A two-electron InAs quantum dot in a magnetic field

Two electrons move in a continuous plane with ħω₀ = 5 meV of parabolic confinement and a perpendicular field of 3 T. InAs is modelled by one band with m* = 0.023, dielectric constant 15.2 and |g*| = 15, taking 1 hartree = 27211.4 meV and μ_B = 0.057884 meV/T as exact. Is the ground state a singlet or a triplet?

Bounds on ε, on energies and on the fields at which levels change order are rounded outwards (lower ones down, upper ones up). Percentages come from the printed bounds.

In meV, ½ħω_c = 0.057884 × 3/0.023 = 7.55009, ħω = √(5² + 7.55009²) = 9.05560, and the effective hartree is 27211.4 × 0.023/15.2² = 2.70889. So the relative motion is p² + r²/4 + λ/r with λ = √(2.70889/9.05560) = 0.546937. If λ/r raises its lowest level of angular momentum m by ε, the energy is 9.05560(2 + m + ε) − 7.55009m, less 15 × 0.057884 × 3 = 2.6048 for the triplets of odd m. Only m ≥ 0 can win.

In the free state, Bazley gives ε ≥ min(λ/⟨r⟩, 2), and first order ε ≤ λ⟨r⟩/(2m + 1). The tangent 1/r ≥ 3/2a − r²/2a³ leaves an oscillator.
m | ⟨r⟩ | Bazley | a | tangent | first order
0 | √(π/2) | 0.436 | 1.5 | 0.5469 + 1(√0.6759 − 1), so 0.369 | 0.686
1 | (3/2)√(π/2) | 0.290 | 2.1 | 0.3907 + 2(√0.8819 − 1), so 0.268 | 0.343
2 | (15/8)√(π/2) | 0.232 | 2.5 | 0.3282 + 3(√0.9300 − 1), so 0.221 | 0.258

Now let f be that state times n powers of r. Rayleigh–Ritz gives upper bounds, and the inner projection λ/r ≥ λ|g⟩⟨g|r|g⟩⁻¹⟨g|, on the functions g = (free Hamiltonian − energy)f, gives lower ones.
m | at λ = 0 | simple bounds | n = 8
0 | 18.111 | [22.059, 24.324] | [23.53372, 23.53373]
1 | 17.012 | [19.638, 20.118] | [20.03087, 20.03088]
2 | 21.122 | [23.223, 23.459] | [23.42047, 23.42048]
The tangent at a = 2.9 puts m = 3 above 21.763 even with the Zeeman term, and rises by about 1.3 for each further m. So the ground state is the m = 1 triplet, with the m = 2 singlet 3.38959 to 3.38961 meV higher. The simple bounds already decide among the listed m.

The first five m have these energies at other fields, where a higher m may lie lower.
B (T) | ħω | λ | m = 0 | m = 1 | m = 2 | m = 3 | m = 4
0 | √(25 + 0²) = 5.000 | 0.7361 | [13.871, 13.872] | [17.222, 17.223] | [21.700, 21.701] | [26.426, 26.427] | [31.252, 31.253]
0.75 | √(25 + 1.8875²) = 5.3444 | 0.7119 | [14.711, 14.712] | [15.795, 15.796] | [19.361, 19.362] | [21.883, 21.884] | [25.811, 25.812]
1.5 | √(25 + 3.775²) = 6.265 | 0.6576 | [16.934, 16.935] | [16.215, 16.216] | [19.416, 19.417] | [20.296, 20.297] | [23.893, 23.894]
4.5 | √(25 + 11.33²) = 12.38 | 0.4678 | [31.212, 31.213] | [25.450, 25.451] | [29.560, 29.561] | [26.269, 26.270] | [30.953, 30.954]
6 | √(25 + 15.100²) = 15.906 | 0.4127 | [39.221, 39.222] | [31.437, 31.438] | [36.480, 36.481] | [31.578, 31.579] | [37.278, 37.279]
9 | √(25 + 22.65²) = 23.20 | 0.3417 | [55.488, 55.489] | [44.003, 44.004] | [51.177, 51.178] | [43.302, 43.303] | [51.280, 51.281]

These selected pairs of levels provably change order:
m | n | between (T) | width/upper end | time
0 and 1 | 2 | 1.176 and 1.190 | 1.2% | 0.26 s
0 and 1 | 3 | 1.18109 and 1.18181 | 0.061% | 0.29 s
0 and 1 | 4 | 1.18131 and 1.18138 | 0.0059% | 0.29 s
0 and 1 | 6 | 1.18133 and 1.18134 | 0.00085% | 0.26 s
1 and 3 | 8 | 6.39719 and 6.39720 | 0.00016% | 0.29 s